Torsional levels of 2-vinylthiophene

Let φ be the S–C–C–C dihedral angle of 2-vinylthiophene (SMILES C=Cc1cccs1). In cm⁻¹, on 2π-periodic functions,

H = −(d/dφ)F(d/dφ) + V, F = 1.48 − 0.04 cos φ + 0.12 cos 2φ,
V = 769 − 104 cos φ − 675 cos 2φ − 68 cos 3φ + 84 cos 4φ − 6 cos 5φ.

V was fitted to MP2/def2-TZVP energies along a relaxed scan (rms error 7 cm⁻¹), and F to the inverse reduced moment of inertia; the rounded numbers define H. Let E₀ < E₁ < … be the levels whose states are even in φ. Bound the ground level E₀ and the spacings above it, and find what they prove about the shape of 2-vinylthiophene. All claims are about this model, not about experiment.

Bounds, including derived ones, the tabulated min U and any figure marked "at least", are rounded outwards (lower ones down, upper ones up). Percentages come from the printed numbers.

Between 0° and 180°, V peaks at 89° (1528.6). The well at 0° has V = 0.000 and V″ = 2222.00, so its harmonic quantum is √(2·1.56000·2222.00) = 83.262 and its harmonic ground level 41.631. The well at 180° has V = 356.000 and V″ = 490.000, so its harmonic quantum is √(2·1.64000·490.000) = 40.090 and its harmonic ground level 376.045.

For any S(φ), Barta's inequality with exp S gives E₀ ≥ min U, where U = V − (FS′)′ − FS′². A cosine series S makes U a polynomial in cos φ, whose minimum is checked by Sturm's theorem.

S = 26.5 cos φ gives U ≈ 270.403 − 59.347 cos φ − 198.530 cos 2φ − 70.252 cos 3φ + 105.067 cos 4φ − 6.000 cos 5φ, with the minima 41.120 at 8° and 142 at 141°.

S = 28.03 cos φ − 0.38 cos 2φ gives a U with the minima 41.165 at 8° and 41.650 at 137°.

S = 30.86584 cos φ + 0.339349 cos 2φ − 0.623927 cos 3φ gives a U with the minima 41.50831 at 0°, 41.50832 at 13° and 41.54739 at 117°.

cosines in S | best min U found | distance to the upper bound 41.509509, relative to the zero-point energy 41.5 | time
1 | 41.12 | 0.94% | 70 ms
2 | 41.16 | 0.84% | 100 ms
3 | 41.5083 | 0.0029% | 200 ms
4 | 41.509500 | 2.2×10⁻⁵% | 200 ms

Excited levels need another argument. Keep cos mφ for m ≤ M. Within the omitted waves H ≥ 1.35m², and only the first 5 of them couple back, so a finite matrix bounds every level from below. That floor passes E₃ only from m ≈ √(378.7/1.35) = 16.7. The upper ends are Ritz values, and the results after this table use M = 30. Rows that would repeat the one above are left out.

M | E₀ | E₃ | time
6 | [−129, 63] | [108, 621] | 7 ms
12 | [28, 42] | [249, 472] | 10 ms
18 | [41.50888, 41.50980] | [378.695637, 378.695639] | 20 ms
24 | [41.509508, 41.509509] | [378.695638, 378.695639] | 20 ms

In this table Barta's bound with 4 cosines is passed at M = 24. The lowest harmonic level, 41.631, is too high by at least 0.12.

With E₁ in [207.6362, 207.6363], the spacing E₁ − E₀ is 166.12 to 166.13. The same truncation works in the other sector, where the bounds are subtracted before rounding. Among sin mφ, the lowest level is 83.169 to 83.170 above E₀. E₀ is about 1487.1 below the lowest peak, at 89°.

Which levels belong to the well at 180°? A Ritz vector's residual, over the certified distance to the neighbouring levels, bounds the error in any probability (Davis–Kahan), here by 0.0004. The weights from 89° to 180°, with its symmetric images, are:

level | energy | weight
E₀ | [41.509508, 41.509509] | ≤ 0.001
E₁ | [207.6362, 207.6363] | ≤ 0.001
E₂ | [372.3663, 372.3664] | ≤ 0.001
E₃ | [378.695638, 378.695639] | ≥ 0.999

So E₃ is the first of these levels to lie mostly in that range, and it is below the well's rim, 1528.6. That conformer of 2-vinylthiophene is 337.18 to 337.19 cm⁻¹ above the ground level. Against the well at 0°, the minima alone would say 356.00, and the harmonic levels 334.41.

Gaps and ratios use the printed bounds unless stated. Intermediate decimals and uncertified values are each rounded from full precision.